A one-dimensional complex A₄B with contact forces

The real line holds four bosons A of mass 2 and charge −1 and one particle B of mass 9 and charge 6. H = Σpᵢ²/2mᵢ + Σgᵢⱼδ(xᵢ − xⱼ) over ten pairs (ħ = 1), with the charges' products g(AA) = 1 and g(AB) = −6. Is A₄B stable, and where is the bottom E of its spectrum?

Decimal bounds, including those on the margin of stability, are rounded outwards (lower ones down, upper ones up). Percentages come from the printed bounds.

A pair of reduced mass μ has the cusp exp(−κ|x|), with κ = −μg: κ(AA) = −1 × 1 = −1 and κ(AB) = 6 × 18/11 = 108/11. So AB is bound at −½ × 108/11 × 6 = −324/11.

Hall–Post: the internal kinetic energy is the sum of the pairs' relative ones with weights (mᵢ + mⱼ)/17, and each weight divides that pair's energy. Dropping the AA repulsion leaves E ≥ −4 × (324/11)/(11/17) = −22032/121 ≥ −182.0827.

Barta: E is at least the least Hψ/ψ of any positive ψ. The product ψ of the ten cusps cancels every δ, and decays in each gap at the rate a = Σκ of the pairs spanning it. With vᵢ = −∂ᵢ ln ψ/mᵢ, the three orderings up to reflection have
ordering | a | v | Hψ/ψ = −Σ½mv² | probability, rounded to sum to 1
AAAAB | 75/11, 172/11, 291/11, 432/11 | −75/22, −97/22, −119/22, −141/22, 48/11 | −5625/484 − 9409/484 − 14161/484 − 19881/484 − 10368/121 = −22637/121 | 0.0860
AAABA | 75/11, 172/11, 291/11, 75/11 | −75/22, −97/22, −119/22, 24/11, 75/22 | −5625/484 − 9409/484 − 14161/484 − 2592/121 − 5625/484 = −1027/11 | 0.4951
AABAA | 75/11, 172/11, 172/11, 75/11 | −75/22, −97/22, 0, 97/22, 75/22 | −5625/484 − 9409/484 − 9409/484 − 5625/484 = −7517/121 | 0.4189
The least value, in AAAAB, proves E ≥ −22637/121 ≥ −187.0827. The probabilities go as 1/Πa, halved for AABAA with no separate mirror image, and averaging with their unrounded values gives E ≤ −39839/451 ≤ −88.3348.

The v need not be a gradient. Squaring ∂ᵢ + mᵢvᵢ proves E ≥ −max Σ½mv² whenever the separation speeds of two neighbours, before and after their exchange, add up to at least −2g: −2 for AA and 12 for AB. The optimum rounds to this, with v reversed and negated in mirror images.
ordering | v | Σ½mv²
AAAAB | −1.94, −2.94, −3.94, −4.94, 3.06 | 94.4706
AAABA | −3.14, −4.14, −5.14, 1.53, 5.53 | 94.53375
AABAA | −4.33, −5.33, 0, 5.33, 4.33 | 94.3156
In AAABA, for instance, AA has 2 × (−1) = −2, AB has 6.67 + 5.33 = 12 with AABAA and BA has 4 + 8 = 12 with AAAAB. Hence E ≥ −94.53375.

For an upper bound, let the rate in a gap depend freely on the two groups that it separates: a = 8.2 for A–A₃B, 34.7 for B–A₄, 17.1 for A₂–A₂B and 26.1 for AB–A₃.
ordering | probability | v | Σ½mv² | contacts Σga
AAAAB | 0.1182 | −4.1, −4.45, −4.5, −4.3, 347/90 | 142.2 | 8.2 + 17.1 + 26.1 − 208.2 = −156.8
AAABA | 0.5001 | −4.1, −4.45, −4.5, 179/90, 4.1 | 91.47 | 8.2 + 17.1 − 156.6 − 49.2 = −180.5
AABAA | 0.3817 | −4.1, −4.45, 0, 4.45, 4.1 | 73.23 | 8.2 − 102.6 − 102.6 + 8.2 = −188.8
The unrounded entries give E ≤ −90.3580, and sums of 3, 8 and 24 such functions, with identical particles told apart and then symmetrized, give −91.4167, −91.6900 and −91.7990 (14 s).

Against E ≤ −91.7990, relative gaps are 98% for Hall–Post, 104% for Barta and 2.9% for the unrounded v, whose bound is −94.4528 (10 ms). Dropping the AA repulsion lowers that to −120.408. Uncertified, the optimum's multipliers (and the trial state) give probability 0.489 (0.499) to AAABA, 0.314 (0.355) to AABAA and 0.197 (0.146) to AAAAB, while ⟨δ⟩ is 3.63 (4.00) for AA and 8.78 (8.65) for AB.

The same bound on the fragments gives thresholds of at least −76.3878 for A + A₃B, at least −54.8302 for A₂ + A₂B, −324/11 for AB + A₃ and 0 for B + A₄. So A₄B is stable, by at least 15.4112, or about 17% of |E|.